Weighted Anderson clusters for the spin-(1, ½) Heisenberg sawtooth chain with biquadratic exchange

Each cell n ∈ ℤ has spins aₙ and bₙ of lengths 1 and ½ (ħ = 1), and

H = Σₙ [aₙ·bₙ + bₙ·aₙ₊₁ + aₙ·aₙ₊₁ + 0.5 (aₙ·aₙ₊₁)²].

Bound the ground-state energy per cell, e, by sharing each coupling among its copies in a finite cluster, equally and then optimally.

Gaps come from the printed, rounded bounds.

If the translates of K add up to H, then e is at least K's lowest level. All bounds are verified and rounded outwards. On the consecutive sites a₁, b₁, a₂, equal shares give

K = a₁·b₁ + b₁·a₂ + a₁·a₂ + (1/2) (a₁·a₂)².

For total spin ½, with a₁ + b₁ of length ½ or 3/2, the matrix is [[−1, √2/2], [√2/2, −1/2]]. The sectors of K begin at −1.5 for total spin ½ (2 multiplets), 0 for 3/2 (2) and 2.5 for 5/2 (1). So e ≥ −1.5.

On the consecutive sites a₁, b₁, a₂, b₂, a₃ (written a₁…a₃), equal shares give

K = (1/2) (a₁·b₁ + a₂·b₂ + b₁·a₂ + b₂·a₃ + a₁·a₂ + a₂·a₃) + (1/4) [(a₁·a₂)² + (a₂·a₃)²].

For total spin 0, with a₁ + b₁ and a₁ + b₁ + a₂ of lengths (½, ½), (3/2, ½), (½, 3/2) or (3/2, 3/2), the matrix is [[−1, √2/4, √2/4, 0], [√2/4, −1/4, 0, 0], [√2/4, 0, −1/4, 0], [0, 0, 0, 0]]. The sectors of K begin at −1.25 for total spin 0 (4 multiplets), −1.042 for 1 (9), −0.546 for 2 (8), 0.5 for 3 (4) and 2.5 for 4 (1). So e ≥ −1.25.

The lowest multiplet has ⟨a₁·b₁⟩ = −0.85 and ⟨a₂·b₂⟩ = −0.10; ⟨b₁·a₂⟩ = −0.10 and ⟨b₂·a₃⟩ = −0.85. To first order, moving part of a positive coupling to a copy with a higher mean raises the level. Optimizing and rounding gives

K = 0.3 a₁·b₁ + 0.7 a₂·b₂ + 0.7 b₁·a₂ + 0.3 b₂·a₃ + 0.5 a₁·a₂ + 0.5 a₂·a₃ + 0.25 (a₁·a₂)² + 0.25 (a₂·a₃)².

For total spin 0, with a₁ + b₁ and a₁ + b₁ + a₂ of lengths (½, ½), (3/2, ½), (½, 3/2) or (3/2, 3/2), the matrix is [[−7/15, 19√2/60, 19√2/60, 0], [19√2/60, −7/20, 0, √5/15], [19√2/60, 0, −7/20, √5/15], [0, √5/15, √5/15, −1/3]]. The sectors of K begin at −1.0724 for total spin 0, −1.035 for 1, −1.016 for 2, 0.204 for 3 and 2.5 for 4. The lowest is a root of 100λ³ + 115λ² − λ − 10. So e ≥ −1.073. This cluster's −1.072 in the table below uses the shares before rounding.

Matrix-product states of bond dimension χ give e ≤ −0.615 (χ = 2), −0.859 (χ = 4), −0.893 (χ = 8), −0.903 (χ = 16), −0.908 (χ = 32) and −0.909 (χ = 48). For 10 of the 16 clusters tried, picked by their results, the table has the lower bound with equal shares, that level's total spin, and the bound with optimized shares. A gap is the distance to −0.909 as a fraction of that bound's depth below the infinite-temperature energy of 2/3.

cluster | spins | states | equal shares | total spin | gap | optimized | gap | time
a₁b₁a₂ | 3 | 18 | −1.5 | ½ | 38% | −1.5 | 38% | 0.01 s
a₁…b₂ | 4 | 36 | −1.5 | 0 | 38% | −1.5 | 38% | 0.01 s
a₁…a₃ | 5 | 108 | −1.25 | 0 | 22% | −1.072 | 10% | 0.03 s
a₁…b₃ | 6 | 216 | −1.300 | ½ | 25% | −1.064 | 9.8% | 0.07 s
a₁…a₄ | 7 | 648 | −1.106 | ½ | 13% | −1.012 | 6.5% | 0.2 s
a₁…b₄ | 8 | 1296 | −1.201 | 0 | 19% | −1.012 | 6.5% | 0.6 s
b₁…b₅ | 9 | 2592 | −1.168 | ½ | 16% | −1.009 | 6.3% | 0.6 s
a₁…a₅ | 9 | 3888 | −1.076 | 0 | 11% | −0.977 | 4.3% | 3 s
a₁…b₅ | 10 | 7776 | −1.130 | ½ | 14% | −0.975 | 4.2% | 3 s
b₁…b₆ | 11 | 15552 | −1.124 | 0 | 14% | −0.974 | 4.1% | 12 s

So −0.974 ≤ e ≤ −0.909. The lower bound comes from the row b₁…b₆, by a separate certificate that is not printed. Optimized, a₁…a₃ already beats the −1.076 of nine spins with equal shares. The cluster b₁…b₅, which cuts a₁·b₁, a₁·a₂, (a₁·a₂)² on the left and b₅·a₆, a₅·a₆, (a₅·a₆)² on the right, leaves an optimized gap of 0.100, which is 1.5 times the 0.068 of a₁…a₅, which cuts b₀·a₁, a₀·a₁, (a₀·a₁)² on the left and a₅·b₅, a₅·a₆, (a₅·a₆)² on the right. On b₁…b₅ optimizing gains 0.159. With the rest kept equal, reweighting aₙ·bₙ, bₙ·aₙ₊₁ and aₙ·aₙ₊₁ alone recovers 99% of the unrounded gain; (aₙ·aₙ₊₁)² alone, 0.3% (separate gains need not add up).

On b₁…b₆, the rounded shares below, listed from left to right, prove e ≥ −0.975. This cluster's −0.974 in the table above uses the shares before rounding. At the optimum, some state of the lowest level gives all copies of a term one mean. The means are uncertified.

term | copies' means at equal shares | new shares | common mean at the optimum | trial state
aₙ·bₙ | −0.24, −0.12, −0.67, −0.57, −0.84 | 0.09, 0.35, 0.37, 0.18, 0.01 | −0.457 | −0.455
bₙ·aₙ₊₁ | −0.84, −0.57, −0.67, −0.12, −0.24 | 0.01, 0.18, 0.38, 0.34, 0.09 | −0.457 | −0.455
aₙ·aₙ₊₁ | −0.99, −0.65, −0.65, −0.99 | 0.14, 0.36, 0.36, 0.14 | −0.676 | −0.621
(aₙ·aₙ₊₁)² | 1.33, 1.36, 1.36, 1.33 | 0.08, 0.17, 0.17, 0.08 | 1.230 | 1.244

Periodic rings have the uncertified energies per cell −1.0093 for 4 cells (below [−0.974, −0.909]), −0.9186 for 5 (inside) and −0.9487 for 6 (inside).

With coupling J on (aₙ·aₙ₊₁)², the cluster a₁…a₃ has these rounded best shares. The upper bounds use χ ≤ 16.

J | equal-share bound | shares of aₙ·bₙ | bₙ·aₙ₊₁ | aₙ·aₙ₊₁ | (aₙ·aₙ₊₁)² | e ≥ | e ≤
0.25 | −1.576 | 0.35, 0.65 | 0.65, 0.35 | 0.5, 0.5 | 0.125, 0.125 | −1.352 | −1.234
0.75 | −0.964 | 0.25, 0.75 | 0.75, 0.25 | 0.5, 0.5 | 0.375, 0.375 | −0.827 | −0.607
1 | −0.69301 | 0.25, 0.75 | 0.75, 0.25 | 0.5, 0.5 | 0.5, 0.5 | −0.576 | −0.325
1.5 | −0.172 | 0.25, 0.75 | 0.75, 0.25 | 0.5, 0.5 | 0.75, 0.75 | −0.076 | 0.214